Hydrogen near a hard hyperbolic hollow

Let r₁ and r₂ be the distances from z = −1 and z = 1 on the axis. An electron is kept to r₁ − r₂ > 1, with ψ = 0 on the boundary and H = −½∇² − 1/r₂, in atomic units. Enclose E, the lowest level with L_z = 0, in the 3D continuum.

Bounds are rounded outwards (lower ones down, upper ones up), as are the least and greatest ratios before they are added. Gaps come from the printed numbers.

Removing the wall gives E ≥ −1/2.

With ξ, η = (r₁ ± r₂)/2 and ψ = f(ξ)g(η), 2r₁r₂(H − ε)ψ/ψ = α(ξ) + β(η), where
  αf = (1 − ξ²)f″ − 2ξf′ − (2εξ² + 2ξ)f,
  βg = (η² − 1)g″ + 2ηg′ + (2εη² − 2η)g.
For positive f and g that vanish at the wall, min α + min β ≥ 0 proves E ≥ ε, and max α + max β ≤ 0 proves E ≤ ε, since (H − ε)ψ/ψ then has one sign (Barta). Write ε = −p²/2. Put t = (ξ − 1)/(ξ + 1) in f and η = 1 − ½t in g, with derivatives in t from now on. The form f = e^(−pξ)(ξ + 1)^σ u(t), with σ = 1/p − 1, keeps α bounded. When a quotient's numerator and denominator are expanded in t^j(1 − t)^(n − j), it is a weighted mean of the ratios of their coefficients.

At p = 0.443:
  196249αu = −(196249t − 392498t² + 196249t³)u″ − (196249 − 246749.228t − 297253t²)u′ − (426858.715999 + 310249t)u,
  u = 5 + 4t,
  α = (−2919289.579995 − 2271682.951996t − 51984t²)/[196249(5 + 4t)],
  with ratios −2919289.579995/981245 ≈ −2.9751, −8110262.111986/2747486 ≈ −2.9519, −5242956.531991/1766241 ≈ −2.9684.
  βg = −(4t − t²)g″ − (4 − 2t)g′ − (2.196249 − 1.196249t + 0.04906225t²)g, and a finite β needs g″(1) = −(2/3)g′(1),
  g = (1 − t)(78 − 23t + 2t²) = 78 − 101t + 25t² − 2t³,
  β = (232.692578 − 54.178851t − 11.7330805t² + 3.52092975t³ − 0.0981245t⁴)/(78 − 23t + 2t²),
  with ratios 232.692578/78 ≈ 2.9832, 876.591461/289 ≈ 3.0332, 1221.8858345/401 ≈ 3.0471, 748.28852775/247 ≈ 3.0295, 170.20345175/57 ≈ 2.9860.
Since −2.976 + 2.983 > 0, E ≥ −0.09813.

At p = 0.437:
  190969αu = −(190969t − 381938t² + 190969t³)u″ − (190969 − 223689.812t − 301093t²)u′ − (424592.935039 + 316969t)u,
  u = 6 + 5t,
  α = (−3502402.610234 − 2906329.615195t − 79380t²)/[190969(6 + 5t)],
  with ratios −3502402.610234/1145814 ≈ −3.057, −9911134.835663/3246473 ≈ −3.053, −6488112.225429/2100659 ≈ −3.089.
  βg = −(4t − t²)g″ − (4 − 2t)g′ − (2.190969 − 1.190969t + 0.04774225t²)g,
  g = (1 − t)(33 − 10t + t²) = 33 − 43t + 11t² − t³,
  β = (99.698023 − 28.788333t − 3.67615325t² + 1.6683915t³ − 0.04774225t⁴)/(33 − 10t + t²),
  with ratios 99.698023/33 ≈ 3.021, 370.003759/122 ≈ 3.033, 508.14698575/169 ≈ 3.007, 306.743178/104 ≈ 2.949, 68.854186/24 ≈ 2.869.
Since −3.05 + 3.04 < 0, E ≤ −0.09548.

Polynomials fitted to flatten α and β do better, and are checked exactly. Numerical solutions guide the fits and each ε. The ranges are taken at ε ≈ E, and gaps are relative to the free level's binding 1/2.
degree | range of α | range of β | lower | upper | relative gap | seconds
2 | 2.7e-4 | 0.81 | −0.104 | −0.081 | 0.046 | 0.1
3 | 1.6e-5 | 0.049 | −0.0976 | −0.0962 | 0.0028 | 0.1
4 | 1.8e-6 | 1.8e-4 | −0.0968568 | −0.0968516 | 1.0e-5 | 0.1
6 | 4.3e-8 | 7.2e-6 | −0.09685414 | −0.09685394 | 4.0e-7 | 0.1
α and β approach the separation constants −3.012 and 3.012 (uncertified).

Scaling the wall and both foci together:
nucleus's z | lower | upper
0.7 | −0.08268 | −0.08267
0.9 | −0.09133 | −0.09132
1 | −0.09686 | −0.09685
1.4 | −0.13298 | −0.13297